Barta's bound for the XY model on a 12-site fragment of the body-centred cubic lattice

For 12 spins 1/2, H = Σ (SᵢˣSⱼˣ + SᵢʸSⱼʸ) over 18 bonds: 1–3, 1–4, 1–5, 2–4, 3–6, 3–7, 3–8, 4–7, 4–8, 5–8, 6–9, 6–10, 7–9, 7–11, 8–9, 8–10, 8–11, 9–12. Bound the lowest energy E with total Sᶻ = 0, and the step from E to the lowest energy with Sᶻ = 1.

Bounds are rounded outwards (lower ones down, upper ones up) unless marked “about”, and the stars' minima are rounded down. Errors and the step's range come from the printed bounds.

Rotating the sublattice {1,2,6,7,8,12} by π about z (Marshall) makes every exchange element −1/2, so E ≥ min Hψ/ψ for any ψ > 0 on the 924 configurations with 6 spins down. If a counts antiparallel bonds, ψ = 1 has Hψ/ψ = −0.5a. As a is at most 18 and averages 18×2×6×6/(12×11) = 108/11, −9 ≤ E ≤ −4.909.

Take ψ = tᵃ with t = 1.12. Exchanging an antiparallel bond's spins adds −½t^(the change in a) to the diagonal energy. The worst configuration at each a:
a | configurations | down spins of the worst | Hψ/ψ
18 | 2 | {3,4,5,9,10,11} | −½(4t⁻³ + t⁻⁴ + 4t⁻⁵ + 6t⁻⁶ + 3t⁻⁸) ≥ −5.002
15 | 20 | {1,2,6,7,8,9} | −½(t³ + t⁻¹ + t⁻² + 3t⁻³ + 5t⁻⁴ + 2t⁻⁵ + 2t⁻⁶) ≥ −5.279
14 | 6 | {1,2,7,8,9,10} | −½(3t + 5t⁻² + 3t⁻³ + 2t⁻⁴ + t⁻⁵) ≥ −5.660
13 | 28 | {2,3,5,7,9,10} | −½(2t² + t + 3t⁻¹ + 4t⁻² + 3t⁻³) ≥ −5.816
12 | 100 | {1,4,6,8,9,11} | −½(2t + 6 + 4t⁻¹) ≥ −5.906
11 | 132 | {2,3,5,7,8,9} | −½(t² + 5t + 4 + t⁻¹) ≥ −5.874
10 | 210 | {4,5,7,8,9,10} | −½(t⁴ + 2t² + 6t + 1) ≥ −5.902
9 | 212 | {1,2,3,6,7,9} | −½(t⁶ + t⁴ + t³ + t² + 2t + 1 + 2t⁻¹) ≥ −5.617
8 | 144 | {1,3,4,6,7,9} | −½(2t⁴ + 2t³ + 2t² + 2t) ≥ −5.353
7 | 56 | {1,2,3,4,6,7} | −½(2t⁶ + t³ + 2t² + 2t) ≥ −5.051
6 | 14 | {1,2,4,5,8,10} | −½(t⁶ + t⁴ + 2t³ + 2t²) ≥ −4.433
So E ≥ −5.906. Raising t worsens the row a = 10, and lowering it a = 12. Numerically, those values of a hold 21% and 18% of the true state's weight.

For comparison, a star of d bonds with Sᶻ = m has its lowest level at −Δ/4 − ½√((d+1)²/4 + (Δ² − 1)m²) if |m| ≤ (d − 1)/2, where Δ = 0 is the zz coupling. Its polarized states, at Δd/4, lie higher. H is the sum of the stars of 2 and 4 bonds around {3,4,5,9,10,11}, with the minima −½√(1.5² − 1×0.5²) and −½√(2.5² − 1×0.5²), so E ≥ −3×0.708 − 3×1.225 = −5.799.

The eigenvector certifies −5.19591 ≤ E ≤ −5.19590. Barta's and Rayleigh's bounds, each optimized, with parameters counted after symmetry and errors relative to that upper end:
  tᵃ (1 parameter): −5.906 (14%) and −5.122 (1.4%)
  a factor per bond (11 parameters): −5.517 (6.2%) and −5.176 (0.38%)
  + pairs at distance 2 (26 parameters, 0.1 s): −5.320 (2.4%) and −5.1927 (0.062%)
  + all pairs (30 parameters): −5.298 (2.0%) and −5.1940 (0.037%)
Rayleigh's best t is about 1.126, and at its unrounded value Barta's bound is about −5.95.

With 5 spins down, such functions give [−5.189, −5.0811]. So by them alone the step lies between −5.189 + 5.194 = 0.005 and −5.0811 + 5.298 = 0.2169. That sector's eigenvector certifies [−5.08290, −5.08289], and the two eigenvectors narrow the difference to [0.113, 0.11302].